The spectral gap from a supersymmetric partner

(a) On the line let W = 3 tanh³x + tanh x + 1/2 and H₋ = −d²/dx² + W² − W′. Its gap Δ is the slowest relaxation rate of the diffusion dX = −2W(X)dt + √2·dB. Bound Δ.
(b) As in (a), with W = 3 tanh³x + 3 tanh x + 1/2.

Bounds are rounded outwards (lower ones down, upper ones up). Percentages come from the rounded numbers as printed.

(a) With Q = d/dx + W, H₋ = Q†Q annihilates the normalizable exp(−∫W). QQ† has the same spectrum without that zero, so Δ is the lowest level of H = QQ† = −d²/dx² + V, with V = W² + W′. Put t = tanh x ∈ (−1, 1), so that t′ = 1 − t² and V = 9t⁶ − 3t⁴ + 3t³ + 9t² + t + 5/4, which tends to 49/4 on the left and 81/4 on the right.

The Bakry–Émery bound Δ ≥ inf 2W′ says nothing, as 2W′ = −18t⁴ + 16t² + 2 gets down to 0.

For real w(x), integrating ‖ψ′ + wψ‖² by parts gives H = A†A + U, with A = d/dx + w and U = V + w′ − w². As A†A ≥ 0, Δ ≥ inf U, and a number lies under U if the difference can be written with no negative term.

With w = at, U = 9t⁶ − 3t⁴ + 3t³ + (−a² − a + 9)t² + t + a + 5/4, and inf U is largest near a = 1.95. For w = 2t,
  w′ = 2 − 2t² and w² = 4t²
  U = 9t⁶ − 3t⁴ + 3t³ + 3t² + t + 13/4
  U − 61/20 = 9t⁶ − 3t⁴ + 3t³ + 3t² + t + 1/5 = (5/4)(t + 2/5)² + 9t²(t² − 1/3)² + 3t²(t + 1/2)² ≥ 0
so Δ ≥ 61/20 = 3.05.

With w = bt + a, U = 9t⁶ − 3t⁴ + 3t³ + (−b² − b + 9)t² + (1 − 2ab)t − a² + b + 5/4, and inf U is largest near a = 0.319 and b = 2.44. For w = 37t/15 + 1/3,
  w′ = 37/15 − 37t²/15 and w² = 1369t²/225 + 74t/45 + 1/9
  U = 9t⁶ − 3t⁴ + 3t³ + 101t²/225 − 29t/45 + 649/180
  U − 701/200 = (t − 1/4)²[9(t² + t/4 − 1/4)² + (21/8)(t + 17/28)² + 5671/201600] + (1/256)(t + 37/50)² + 41/40000 ≥ 0
so Δ ≥ 701/200 = 3.505.

No orthogonality is needed for an upper bound on the partner. Take ψ = φ = e^(−x/3) (sech x)^(8/3), so that ψ′/φ = −8t/3 − 1/3. Averaging over the normalized φ², (n + 16/3)⟨tⁿ⁺¹⟩ = n⟨tⁿ⁻¹⟩ − (2/3)⟨tⁿ⟩, so ⟨t⟩ = −1/8, ⟨t²⟩ = 13/76, ⟨t³⟩ = −83/1672, ⟨t⁴⟩ = 137/2090 and ⟨t⁶⟩ = 4327/129580. Then
  kinetic = ⟨64t²/9 + 16t/9 + 1/9⟩ = 208/171 − 2/9 + 1/9 = 21/19
  potential = ⟨9t⁶ − 3t⁴ + 3t³ + 9t² + t + 5/4⟩ = 38943/129580 − 411/2090 − 249/1672 + 117/76 − 1/8 + 5/4 = 169713/64790
and Δ ≤ 21/19 + 169713/64790 < 3.725.

So 3.505 ≤ Δ ≤ 3.725, a gap of 5.9% of Δ itself. Numerically (uncertified) Δ ≈ 3.7172. On the same scale the lower bounds 3.050 and 3.505 miss it by 18% and 5.7%, and the upper by 0.21%.

(b) Put t = tanh x ∈ (−1, 1), so that t′ = 1 − t² and V = 9t⁶ + 9t⁴ + 3t³ + 15t² + 3t + 13/4, which tends to 121/4 on the left and 169/4 on the right.

The Bakry–Émery bound Δ ≥ inf 2W′ says nothing, as 2W′ = −18t⁴ + 12t² + 6 gets down to 0.

With w = at, U = 9t⁶ + 9t⁴ + 3t³ + (−a² − a + 15)t² + 3t + a + 13/4, and inf U is largest near a = 3.05. For w = 3t,
  w′ = 3 − 3t² and w² = 9t²
  U = 9t⁶ + 9t⁴ + 3t³ + 3t² + 3t + 25/4
  U − 67/12 = 9t⁶ + 9t⁴ + 3t³ + 3t² + 3t + 2/3 = (t + 1/3)²[9t²(t − 1/3)² + 11(t − 13/66)² + 17/132] + 4(t + 7/18)² ≥ 0
so Δ ≥ 67/12 > 5.583.

With w = bt + a, U = 9t⁶ + 9t⁴ + 3t³ + (−b² − b + 15)t² + (3 − 2ab)t − a² + b + 13/4, and inf U is largest near a = 0.454 and b = 3.70. For w = 59t/16 + 7/16,
  w′ = 59/16 − 59t²/16 and w² = 3481t²/256 + 413t/128 + 49/256
  U = 9t⁶ + 9t⁴ + 3t³ − 585t²/256 − 29t/128 + 1727/256
  U − 98/15 = (t + 5/12)²[9t²(t − 5/12)² + (97/8)(t − 341/1164)² + 5795/37248] + (1/16)(t + 23/288)² + 1153/245760 ≥ 0
so Δ ≥ 98/15 > 6.533.

Take ψ = φ = e^(−x/2) sech⁴x, so that ψ′/φ = −4t − 1/2. Averaging over the normalized φ², (n + 8)⟨tⁿ⁺¹⟩ = n⟨tⁿ⁻¹⟩ − ⟨tⁿ⟩, so ⟨t⟩ = −1/8, ⟨t²⟩ = 1/8, ⟨t³⟩ = −3/80, ⟨t⁴⟩ = 3/80 and ⟨t⁶⟩ = 1/64. Then
  kinetic = ⟨16t² + 4t + 1/4⟩ = 2 − 1/2 + 1/4 = 7/4
  potential = ⟨9t⁶ + 9t⁴ + 3t³ + 15t² + 3t + 13/4⟩ = 9/64 + 27/80 − 9/80 + 15/8 − 3/8 + 13/4 = 1637/320
and Δ ≤ 7/4 + 1637/320 = 2197/320 < 6.866.

So 6.533 ≤ Δ ≤ 6.866, a gap of 4.9% of Δ itself. Numerically (uncertified) Δ ≈ 6.8502. On the same scale the lower bounds 5.583 and 6.533 miss it by 18% and 4.6%, and the upper by 0.23%.